A pentagon in the magnetic field B = 6

The vertices are (0, 0), (1, 0), (4, 2), (1, 2) and (0, 1). Bound the lowest eigenvalue λ₁ of the continuum (−i∇ − A)², with curl A = B and hard walls.

Bounds, including that on |A|, are rounded outwards (lower ones down, upper ones up). Percentages come from the printed bounds.

The flux is 6×4.5/2π = 4.30 quanta. Take A = B(0.2x − 0.6y + 0.5, 0.4x − 0.2y − 0.5).

corner | A/B | squared
(0, 0) | (0.5, −0.5) | 0.5
(1, 0) | (0.7, −0.1) | 0.5
(4, 2) | (0.1, 0.7) | 0.5
(1, 2) | (−0.5, −0.5) | 0.5
(0, 1) | (−0.1, −0.7) | 0.5

So |A| ≤ 0.708B, and by the triangle inequality no √λₙ moves faster than 0.708 per unit of B. If the bound so carried for level n exceeds Ritz value n − 1, Lehmann–Goerisch restores tight lower bounds below n. Each step thus spends at least one level. At B = 0, where Lehmann–Goerisch starts the chain from Liu's bound on a higher level, 5.6916 ≤ λ₁ ≤ 5.6918. Each row carries one bound to the next field, checks it against the Ritz value below it, and encloses λ₁ there.

at the old B | new B | carried bound | Ritz | λ₁
λ₂₉ ≥ 99.93 | 0.05 | (√99.93 − 0.0354)² ≥ 99.22 | λ₂₈ ≤ 97.34 | 5.691 to 5.692
λ₂₆ ≥ 91.17 | 0.1 | (√91.17 − 0.0354)² ≥ 90.49 | λ₂₅ ≤ 88.28 | 5.692 to 5.693
λ₂₅ ≥ 86.20 | 0.15 | (√86.20 − 0.0354)² ≥ 85.54 | λ₂₄ ≤ 84.01 | 5.692 to 5.694
λ₂₃ ≥ 81.25 | 0.2 | (√81.25 − 0.0354)² ≥ 80.61 | λ₂₂ ≤ 79.44 | 5.693 to 5.694
λ₂₂ ≥ 77.82 | 0.35 | (√77.82 − 0.1062)² ≥ 75.95 | λ₂₁ ≤ 74.76 | 5.698 to 5.699
λ₂₁ ≥ 74.07 | 0.4 | (√74.07 − 0.0354)² ≥ 73.46 | λ₂₀ ≤ 72.27 | 5.700 to 5.701
λ₂₀ ≥ 71.13 | 0.45 | (√71.13 − 0.0354)² ≥ 70.53 | λ₁₉ ≤ 69.35 | 5.702 to 5.703
λ₁₉ ≥ 68.51 | 0.5 | (√68.51 − 0.0354)² ≥ 67.92 | λ₁₈ ≤ 66.40 | 5.705 to 5.706
λ₁₈ ≥ 65.82 | 0.7 | (√65.82 − 0.1416)² ≥ 63.54 | λ₁₇ ≤ 62.36 | 5.718 to 5.719
λ₁₆ ≥ 60.35 | 0.9 | (√60.35 − 0.1416)² ≥ 58.17 | λ₁₅ ≤ 56.98 | 5.736 to 5.737
λ₁₅ ≥ 56.64 | 1.3 | (√56.64 − 0.2832)² ≥ 52.45 | λ₁₄ ≤ 51.81 | 5.785 to 5.786
λ₁₄ ≥ 51.51 | 1.4 | (√51.51 − 0.0708)² ≥ 50.49 | λ₁₃ ≤ 49.78 | 5.799 to 5.801
λ₁₃ ≥ 49.52 | 1.7 | (√49.52 − 0.2124)² ≥ 46.57 | λ₁₂ ≤ 45.88 | 5.851 to 5.852
λ₁₂ ≥ 45.70 | 2 | (√45.70 − 0.2124)² ≥ 42.87 | λ₁₁ ≤ 42.60 | 5.912 to 5.913
λ₁₁ ≥ 42.31 | 2.2 | (√42.31 − 0.1416)² ≥ 40.48 | λ₁₀ ≤ 40.18 | 5.958 to 5.959
λ₁₀ ≥ 39.83 | 2.6 | (√39.83 − 0.2832)² ≥ 36.33 | λ₉ ≤ 36.06 | 6.062 to 6.063
λ₉ ≥ 35.85 | 2.8 | (√35.85 − 0.1416)² ≥ 34.17 | λ₈ ≤ 33.71 | 6.121 to 6.122
λ₈ ≥ 33.62 | 3.45 | (√33.62 − 0.4602)² ≥ 28.49 | λ₇ ≤ 28.22 | 6.340 to 6.341
λ₇ ≥ 28.09 | 3.7 | (√28.09 − 0.177)² ≥ 26.24 | λ₆ ≤ 25.91 | 6.435 to 6.436
λ₆ ≥ 25.86 | 4.25 | (√25.86 − 0.3894)² ≥ 22.05 | λ₅ ≤ 21.91 | 6.666 to 6.668
λ₅ ≥ 21.81 | 4.65 | (√21.81 − 0.2832)² ≥ 19.24 | λ₄ ≤ 19.10 | 6.853 to 6.854
λ₄ ≥ 19.01 | 5.5 | (√19.01 − 0.6018)² ≥ 14.12 | λ₃ ≤ 13.94 | 7.296 to 7.297
λ₃ ≥ 13.90 | 6 | (√13.90 − 0.354)² ≥ 11.38 | λ₂ ≤ 10.22 | 7.58582 to 7.58617

After 23 steps with 606 quintic functions (9.1 s), 7.58582 ≤ λ₁ ≤ 7.58617, a width of 0.018% of the magnetic shift, which is about 7.58617 − 5.6916 = 1.89457. Also 10.21 ≤ λ₂ ≤ 10.22. The Landau bound λ₁ ≥ B reaches 79% of λ₁, and the diamagnetic bound, which is the field-free 5.6916, reaches 75%. Uncertified, the field-free state has the position covariance C ≈ [0.188, 0.065; 0.065, 0.113], so its shift B² det C/tr C ≈ 2.04 in the best linear gauge is 1.08 times the true one.